Stretching zero-point energy of bromodisilane

Consider the 7 bonds of bromodisilane (SMILES [SiH3][SiH2]Br), leaving out all other motion: 1 is Si–Br (2.258 Å, a = 1.4 Å⁻¹); 2 is Si–Si (2.355 Å, a = 1.2 Å⁻¹); 3 and 4 are Si–H (1.491 Å, a = 1.48 Å⁻¹); 5 is Si–H (1.494 Å, a = 1.47 Å⁻¹); 6 and 7 are Si–H (1.491 Å, a = 1.46 Å⁻¹). With Δrᵢ a bond's extension and aᵢ its Morse parameter, let xᵢ = aᵢΔrᵢ ∈ ℝ, pᵢ = −i∂/∂xᵢ and yᵢ = 1 − exp(−xᵢ). Wilson's kinetic matrix and B3LYP/def2-SVP force constants, rounded and without couplings under 0.4%, give symmetric matrices g and f. In cm⁻¹, H = p·gp + y·fy, with

p·gp = 1.6p₁² + 1.74p₂² + 38(p₃² + p₄²) + 37.4p₅² + 36.9(p₆² + p₇²) − 0.64p₁p₂ − 0.77(p₁p₃ + p₁p₄) − 0.8(p₂p₃ + p₂p₄) − 0.72p₂p₅ − 0.7(p₂p₆ + p₂p₇) − 0.85(p₃p₄ + p₅p₆ + p₅p₇) − 0.86p₆p₇,
y·fy = 28600y₁² + 29000y₂² + 32700(y₃² + y₄²) + 32900y₅² + 33800(y₆² + y₇²) + 1100y₁y₂ + 750(y₁y₃ + y₁y₄) + 360(y₁y₆ + y₁y₇) + 470(y₂y₃ + y₂y₄ + y₂y₆ + y₂y₇ + y₃y₄) + 690y₂y₅ + 510(y₅y₆ + y₅y₇) + 500y₆y₇.

Bound its lowest eigenvalue E. All claims are about this model, not about experiment.

Bounds, including any figure marked "at least", are rounded outwards (lower ones down, upper ones up); within lower bounds, ε and d·η/2 are rounded up, and the bonds' energies down. The percentages below come from the printed numbers.

Uncoupled, each bond would be a Morse oscillator with energy √(gᵢᵢfᵢᵢ) − gᵢᵢ/4, in all 213.516 + 224.198 + 2·1105.220 + 1099.911 + 2·1107.565 = 5963.195. Since |2gᵢⱼpᵢpⱼ| ≤ ε(gᵢᵢpᵢ² + gⱼⱼpⱼ²) for ε = |gᵢⱼ|/√(gᵢᵢgⱼⱼ), and likewise for f, paying for the cross terms leaves the shares (0.708, 0.575, 0.888, 0.888, 0.931, 0.932, 0.932) of the gᵢᵢ and (0.942, 0.936, 0.971, 0.971, 0.972, 0.97, 0.97) of the fᵢᵢ. So E ≥ 174.41 + 164.54 + 2·1026.66 + 1046.51 + 2·1053.25 = 5545.28, and with one quantum in bond 2 the next level is at least 5872.87.

Completing a square with any vector field F(x) gives p·gp ≥ div F − F·g⁻¹F. Take F = N(y − η) for a matrix N with diagonal d, so that div F = Σdᵢ(1 − yᵢ), and put η = f⁻¹d/2. What remains is a quadratic form, and

E ≥ tr N − d·η/2 whenever f − Nᵀg⁻¹N ⪰ 0.

For N = diag(173.2, 155.4, 1086.4, 1086.4, 1092.5, 1100.6, 1100.6) that matrix has the pivots 8990, 13500, 1150, 837, 721, 552, 4.50, and E ≥ 5795.1 − 44.78. The choice N = √(gf) makes the matrix vanish. Its trace is half the sum of the harmonic frequencies 393.6, 474.8, 2215.2, 2224.5, 2231.4, 2233.8, 2238.2, which before their rounding is at least 6005.7283. It has d = (212.00, 222.19, 1114.56, 1114.56, 1109.11, 1116.65, 1116.65) and η = (0.00300, 0.00304, 0.0169, 0.0169, 0.0166, 0.0162, 0.0162), whose unrounded values give d·η/2 ≤ 46.7732.

From above, take the product of exp(−bᵢ(1 − mᵢ)xᵢ + bᵢyᵢ), with b = (133.7, 129.1, 29.33, 29.33, 29.66, 30.27, 30.27) and means ⟨y⟩ = m = (0.00303, 0.00308, 0.0169, 0.0169, 0.0166, 0.0162, 0.0162). Its energy is 2958.61 (kinetic) + 2958.60 (variances) + 46.82 (m·fm). Ritz's method multiplies it by polynomials in y. Each distance below is to the best opposite bound, 5958.9551 or 5958.9649, relative to the anharmonic correction 46.7732.

method | bound | distance | time
N diagonal | ≥ 5750.32 | 446% | 50 ms
N on bonds that meet (31 entries) | ≥ 5957.2 | 3.8% | 60 ms
N full (49 entries) | ≥ 5958.9551 | 0.021% | 40 ms
degree 0 (1 function) | ≤ 5964.1 | 11% | 60 ms
degree 2 (36 functions) | ≤ 5959.046 | 0.19% | 70 ms
degree 4 (330 functions) | ≤ 5958.966 | 0.023% | 80 ms
degree 6 (1716 functions) | ≤ 5958.9649 | 0.021% | 200 ms

Temple's inequality cannot start, since 5872.87 is 86.1 below the trial energy. So 5958.9551 ≤ E ≤ 5958.9649 for bromodisilane, and the uncoupled value is too high by at least 4.2.

Forcing some entries of N to zero, and maximizing its trace again, shows what the 5 kinds of pair with the largest |NᵢⱼNⱼᵢ| are worth; the loss is the fall in the lower bound. Couplings are relative to the geometric mean of the diagonal, and the correlation of the y's is the Ritz state's.

pairs | bonds | in g | in f | correlation | loss
(1,2) | Si–Br, Si–Si | −0.192 | 0.019 | −0.108 | 39
(2,3) (2,4) | Si–Si, Si–H | −0.049 | 0.008 | −0.021 | 29
(1,3) (1,4) | Si–Br, Si–H | −0.049 | 0.012 | −0.023 | 26
(2,5) | Si–Si, Si–H | −0.045 | 0.011 | −0.021 | 15
(2,6) (2,7) | Si–Si, Si–H | −0.044 | 0.008 | −0.019 | 24

For other masses, recalculate the full N, and the Ritz value at degree 6 with b and m adapted to the new g. A deuteron on bond 3 makes g₃₃ = 19.69 and 5650.655 ≤ E ≤ 5650.667. A deuteron on bond 5 makes g₅₅ = 19.34 and 5651.549 ≤ E ≤ 5651.560. A deuteron on bond 6 makes g₆₆ = 19.09 and 5649.5663 ≤ E ≤ 5649.5764. In this model deuterium therefore prefers bond 6 (Si–H), by at least 1.0 cm⁻¹.

Gaps and ratios use the printed bounds unless stated. Intermediate decimals and uncertified values are each rounded from full precision. The final lower bound is that of the full N, kept to eight decimals.